Moment hierarchy for the spin-1 Heisenberg model on the J₁–J₂ pyrochlore lattice, J = (1, 0.8)

Spins 1 sit on the infinite J₁–J₂ pyrochlore lattice. Its 3D cell has four sites (A1 to A4), and A2(0,0,1) is A2 shifted by (0,0,1) cells. Each cell's 36 bonds form two symmetry classes:
class 1, J₁ = 1: A1–A2, A1–A2(0,0,1), A1–A3, A1–A3(1,0,0), A1–A4, A1–A4(0,1,0), A2–A3(1,0,0), A2–A3(0,0,−1), A2–A4(0,1,0), A2–A4(0,0,−1), A3–A4, A3–A4(−1,1,0) (first neighbours, making a connected net)
class 2, J₂ = 0.8: A1–A2(−1,0,0), A1–A2(0,−1,0), A1–A2(1,0,1), A1–A2(0,1,1), A1–A3(0,1,0), A1–A3(0,0,−1), A1–A3(1,−1,0), A1–A3(1,0,1), A1–A4(1,0,0), A1–A4(0,0,−1), A1–A4(−1,1,0), A1–A4(0,1,1), A2–A3, A2–A3(0,1,0), A2–A3(1,0,−1), A2–A3(1,−1,−1), A2–A4, A2–A4(1,0,0), A2–A4(0,1,−1), A2–A4(−1,1,−1), A3–A4(−1,0,0), A3–A4(0,1,0), A3–A4(−1,0,−1), A3–A4(0,1,1) (second neighbours, making a connected net)
H = Σ J Sᵢ·Sⱼ counts each bond once, with ħ = 1. Bound the ground-state energy per site, e.

Bounds and proved ranges are rounded outwards (lower ends down, upper ends up), and a tiny safety margin can shift even round values. Gaps and percentages come from the printed numbers.

Let c₁, c₂ be the means of ⟨S·S⟩ over each class. Then e = 3c₁ + 4.8 c₂. Adding angular momenta shows 3c₂ ≥ −3 on a triangle (A1, A2(−1,0,0), A3(0,0,−1)) and 4c₁ + 2c₂ ≥ −4 on a tetrahedron (A1, A2, A3, A4). Multiplying by 1.1 and 0.75 and summing gives e ≥ −6.3000.

Any state bounds e from above. These repeat a unit along the given cell vectors, perhaps with commuting or disjoint gates on top, so that interval arithmetic can evaluate them on the infinite lattice.
optimized unit | repeated by | e ≤
16 unentangled spins | (2,−2,2) (1,0,0) (0,1,1) | −2.6769
16 spins with 144 commuting gates exp(−iθSᶻSᶻ), one a bond, in local axes | (2,−2,2) (1,0,0) (0,1,1) | −2.9319
one 10-site and one 6-site cluster | (2,−2,2) (1,0,0) (0,1,1) | −2.7624
one 10-site and one 6-site cluster joined by five 3-site gates | (2,−2,2) (1,0,0) (0,1,1) | −2.8054

The matrix ⟨P†Q⟩ over any list of operators is positive semidefinite in every state. A ground state averaged over symmetries keeps its energy, so entries can be equated under translations and 48 point operations, and many vanish or coincide by spin symmetries and time reversal. Optimizing over the remaining entries, or moments, is a semidefinite program, whose dual certificate is verified in interval arithmetic. The list is centred on A1, with 1 included, and reach is the sum of an operator's sites' distances from the centre, in bonds. For example, with A1, A2, A2(−1,0,0) as sites 0 to 2, the matrix's real part, summed over components, includes
P \ Q | S₀ | S₁ | S₂ | iS₀×S₁ | iS₀×S₂
S₀ | 2 | c₁ | c₂ | −c₁ | −c₂
S₁ | c₁ | 2 | ⟨S₁·S₂⟩ | c₁ | 0
S₂ | c₂ | ⟨S₁·S₂⟩ | 2 | 0 | c₂
iS₀×S₁ | −c₁ | c₁ | 0 | 4 − c₁ − ⟨(S₀·S₁)²⟩ | 2⟨S₁·S₂⟩ − Re⟨(S₀·S₁)(S₀·S₂)⟩
iS₀×S₂ | −c₂ | 0 | c₂ | 2⟨S₁·S₂⟩ − Re⟨(S₀·S₁)(S₀·S₂)⟩ | 4 − c₂ − ⟨(S₀·S₂)²⟩

rung | operators added (how many) | moments | e ≥ | relative gap to −2.9319 | uncertified c₁, c₂ | seconds
1 | Sᵢ to reach 1 (19) | 10 | −5.4251 | 85% | −0.42, −0.87 | <0.1
2 | Sᵢ to reach 2 (103) | 56 | −5.4251 | 85% | −0.42, −0.87 | <0.1
3 | Sᵢ·Sⱼ on bonds to reach 3 (276) | 772 | −5.4251 | 85% | −0.42, −0.87 | 1
4 | Sᵢ×Sⱼ on bonds to reach 2 (66) | 948 | −3.5342 | 21% | −0.29, −0.55 | 2
5 | rank-2 SᵢSⱼ on bonds to reach 2 (66) | 948 | −3.5342 | 21% | −0.29, −0.55 | 3
6 | Sᵢ×Sⱼ on bonds to reach 3 (276); rank-2 SᵢSⱼ on bonds to reach 3 (276) | 2117 | −3.4637 | 18% | −0.33, −0.51 | 21
Rank 2 is the symmetric traceless part of the tensor product.

Starting from rung 5's −3.5342, each group of operators is either dropped or extended by one shell, and the extensions' gains were used to choose rung 6:
operators | e ≥ if dropped | next reach (how many) | moments | e ≥ if extended
Sᵢ | −5.2182 | not run | – | –
Sᵢ·Sⱼ on bonds | −4.6145 | not run | – | –
Sᵢ×Sⱼ on bonds | −5.4251 | 3 (276) | 2117 | −3.4639
rank-2 SᵢSⱼ on bonds | −3.5342 | 3 (276) | 2117 | −3.5342
Dropping Sᵢ×Sⱼ on bonds costs most, 1.8909 or 314% of that rung's gap. Of the extensions that were run, that of Sᵢ×Sⱼ on bonds gains most, 0.0703 or 12% of that rung's gap.

Rung 6 raises the −6.3000 worked out above to −3.4637, with a separate certificate that isn't printed. So −3.4637 ≤ e ≤ −2.9319, which is 0.2550 to 0.7868 below the unentangled state's −2.6769. Minimizing and maximizing a mean under rung 5 and e ≤ −2.9319 bounds it too.
symmetry-averaged mean | rung 6, uncertified | best trial state | proved range
c₁ | −0.332 | −0.174 | −0.522 to 0.033
c₂ | −0.514 | −0.502 | −0.634 to −0.285
S·S on A1–A1(1,0,0) (2 steps) | 0.952 | not run | ≥ −0.177
S·S on A1–A1(1,−1,0) (2 steps) | 0.949 | not run | ≥ −0.148

At other values of J₂, rung 5 and a state with commuting gates, its repeating unit and angles chosen afresh for each row, give these bounds, beside the rung's uncertified means:
J₂ | e ≥ | e ≤ | relative gap | c₁ | c₂ | S·S on A1–A1(1,0,0)
0.2 | −1.9223 | −1.6688 | 15% | −0.50 | −0.35 | 1.28
0.4 | −2.3848 | −2.0429 | 17% | −0.47 | −0.41 | 1.38
0.6 | −2.9095 | −2.4608 | 18% | −0.40 | −0.48 | 1.17
1 | −4.2163 | −3.5380 | 19% | −0.25 | −0.58 | 0.65
1.2 | −4.9172 | −4.1494 | 19% | −0.22 | −0.59 | 0.58
1.6 | −6.3557 | −5.3806 | 18% | −0.17 | −0.61 | 0.45